Stacking of close-packed layers, with J₁, J₂, J₃ and K

An infinite stack of close-packed layers has each layer in position A, B or C, unlike the one below. Let σᵢ = +1 if the step to layer i is A→B, B→C or C→A, and −1 otherwise. The energy is the sum over i of w = −J₁σᵢ₋₁σᵢ − J₂σᵢ₋₂σᵢ − J₃σᵢ₋₃σᵢ − Kσᵢ₋₄σᵢ₋₃σᵢ₋₁σᵢ. Bound the least energy per layer, E₀, over all sequences, for (J₁, J₂, J₃, K) = (1, 1, 8, −5), (−6, −6, −2, 3) and (3, −3, 1, 2).

Call a layer h if its two neighbours have the same position, and c otherwise. Then σ changes sign exactly at the h layers, so the letters fix every term. A sequence is a walk v → v′ on 8 states, the last three symbols, and w(x) is the cost of appending x. For any function u, u(v′) − u(v) telescopes, so E₀ ≥ min [w + u(v′) − u(v)] over all steps. Any cycle's mean cost is an upper bound, and the best u reaches the minimum mean cycle.

For (1, 1, 8, −5), no step is cheaper than appending c to hcc, so E₀ ≥ −1 − 1 − 8 − 5 = −15. Howard's policy iteration chooses one step p from each state, at first the cheapest. It keeps the best cycle, reroutes the states that miss it, and solves u(v) = w − (cycle mean) + u(v′) along p. The next round takes the steps of least w + u(v′). The table gives each round's p, after rerouting, and its u.

v | w(c) | w(h) | p₁ | u₁ | p₂ | u₂ | p₃ | u₃
ccc | −5 | 5 | c | 0 | c | 0 | h | 0
cch | 13 | −13 | h | −10 | h | −12 | h | −31/3
chc | 11 | −11 | h | −6 | h | −8 | h | −6
chh | −3 | 3 | c | −2 | h | −4 | h | −8/3
hcc | −15 | 15 | c | −10 | c | −10 | c | −29/3
hch | 3 | −3 | h | 0 | h | −2 | h | −1/3
hhc | 1 | −1 | c | −4 | c | −4 | c | −10/3
hhh | −13 | 13 | c | −12 | c | −12 | c | −11

Gaps are relative to the full range of the energy per layer, from the minimum to the maximum mean cycle, 55/3.
Round 1: repeating (c) = 3C gives E₀ ≤ −5. The worst step, chh → hhh, gives E₀ ≥ 3 − 12 + 2 = −7, a gap of 11%.
Round 2: repeating (c) = 3C gives E₀ ≤ −5. The worst step, ccc → cch, gives E₀ ≥ 5 − 12 = −7, a gap of 11%.
Round 3: repeating (hhhccc) = 12H gives E₀ ≤ −16/3. Take u = u₃. Then no excess Δ = w + u(v′) − u(v) + 16/3 is negative:

v | u | Δ(c) | Δ(h)
ccc | 0 | 1/3 | 0
cch | −31/3 | 68/3 | 0
chc | −6 | 38/3 | 0
chh | −8/3 | 5/3 | 0
hcc | −29/3 | 0 | 59/3
hch | −1/3 | 8/3 | 0
hhc | −10/3 | 0 | 22/3
hhh | −11 | 0 | 55/3

Δ vanishes along hhh → hhc → hcc → ccc → cch → chh → hhh, which repeats (ccchhh), the polytype 12H with layers ABCABABACBAB, so E₀ = (3K − J₂)/3 = −16/3. No other cycle ties. A cheapest fault, …(ccchhh) cccchhh (ccchhh)…, pays 1/3 on ccc → ccc. Now vary J₃ alone. As E₀ is concave, certificates at the crossings and limits (not shown) prove the whole table.

a ground state | E₀ | range
(h) = 2H | 5 + J₃ | J₃ ≤ −11
(ccch) = 8H | (J₃ − 1)/2 | −11 ≤ J₃ ≤ −29/3
(ccchhh) = 12H | −16/3 | −29/3 ≤ J₃ ≤ 25/3
(c) = 3C | 3 − J₃ | J₃ ≥ 25/3

For (−6, −6, −2, 3), no step is cheaper than appending h to hcc, so E₀ ≥ −6 − 6 − 2 − 3 = −17.

v | w(c) | w(h) | p₁ | u₁
ccc | 11 | −11 | h | −4
cch | −5 | 5 | c | 2
chc | 7 | −7 | h | 2
chh | −1 | 1 | c | 0
hcc | 17 | −17 | h | −10
hch | 1 | −1 | h | 4
hhc | 13 | −13 | h | −4
hhh | 5 | −5 | c | 6

Round 1: repeating (chh) = 9R gives E₀ ≤ −5. Take u = u₁. Then no excess Δ = w + u(v′) − u(v) + 5 is negative:

v | u | Δ(c) | Δ(h)
ccc | −4 | 16 | 0
cch | 2 | 0 | 8
chc | 2 | 0 | 0
chh | 0 | 0 | 12
hcc | −10 | 28 | 0
hch | 4 | 4 | 0
hhc | −4 | 12 | 0
hhh | 6 | 0 | 0

Δ vanishes along hhh → hhh, which repeats (h), the polytype 2H with layers AB, so E₀ = J₁ − J₂ + J₃ − K = −5. The only other such cycles, (cch) = 6H and (chh) = 9R, share no state with it or each other, so there is no residual entropy. Now vary J₂ alone.

a ground state | E₀ | range
(ch) = 4H | 3 + J₂ | J₂ ≤ −9
(cch) = 6H | (J₂ − 9)/3 | −9 ≤ J₂ ≤ −6
(h) = 2H | −11 − J₂ | J₂ ≥ −6

For (3, −3, 1, 2), no step is cheaper than appending c to chh, so E₀ ≥ −3 − 3 − 1 − 2 = −9.

v | w(c) | w(h) | p₁ | u₁
ccc | −3 | 3 | c | 0
cch | −7 | 7 | c | 2
chc | −1 | 1 | c | 6
chh | −9 | 9 | c | 0
hcc | 1 | −1 | c | 4
hch | −3 | 3 | c | 6
hhc | 3 | −3 | h | 6
hhh | −5 | 5 | c | 4

Round 1: repeating (c) = 3C gives E₀ ≤ −3. Take u = u₁. Then no excess Δ = w + u(v′) − u(v) + 3 is negative:

v | u | Δ(c) | Δ(h)
ccc | 0 | 0 | 8
cch | 2 | 0 | 8
chc | 6 | 0 | 4
chh | 0 | 0 | 16
hcc | 4 | 0 | 0
hch | 6 | 0 | 0
hhc | 6 | 4 | 0
hhh | 4 | 0 | 8

Δ vanishes along ccc → ccc, which repeats (c), the polytype 3C with layers ABC, so E₀ = −J₁ − J₂ − J₃ − K = −3. The only other such cycles, (cch) = 6H and (chh) = 9R, share no state with it or each other, so there is no residual entropy. Now vary J₂ alone.

a ground state | E₀ | range
(ch) = 4H | 2 + J₂ | J₂ ≤ −6
(cch) = 6H | (J₂ − 6)/3 | −6 ≤ J₂ ≤ −3
(c) = 3C | −6 − J₂ | J₂ ≥ −3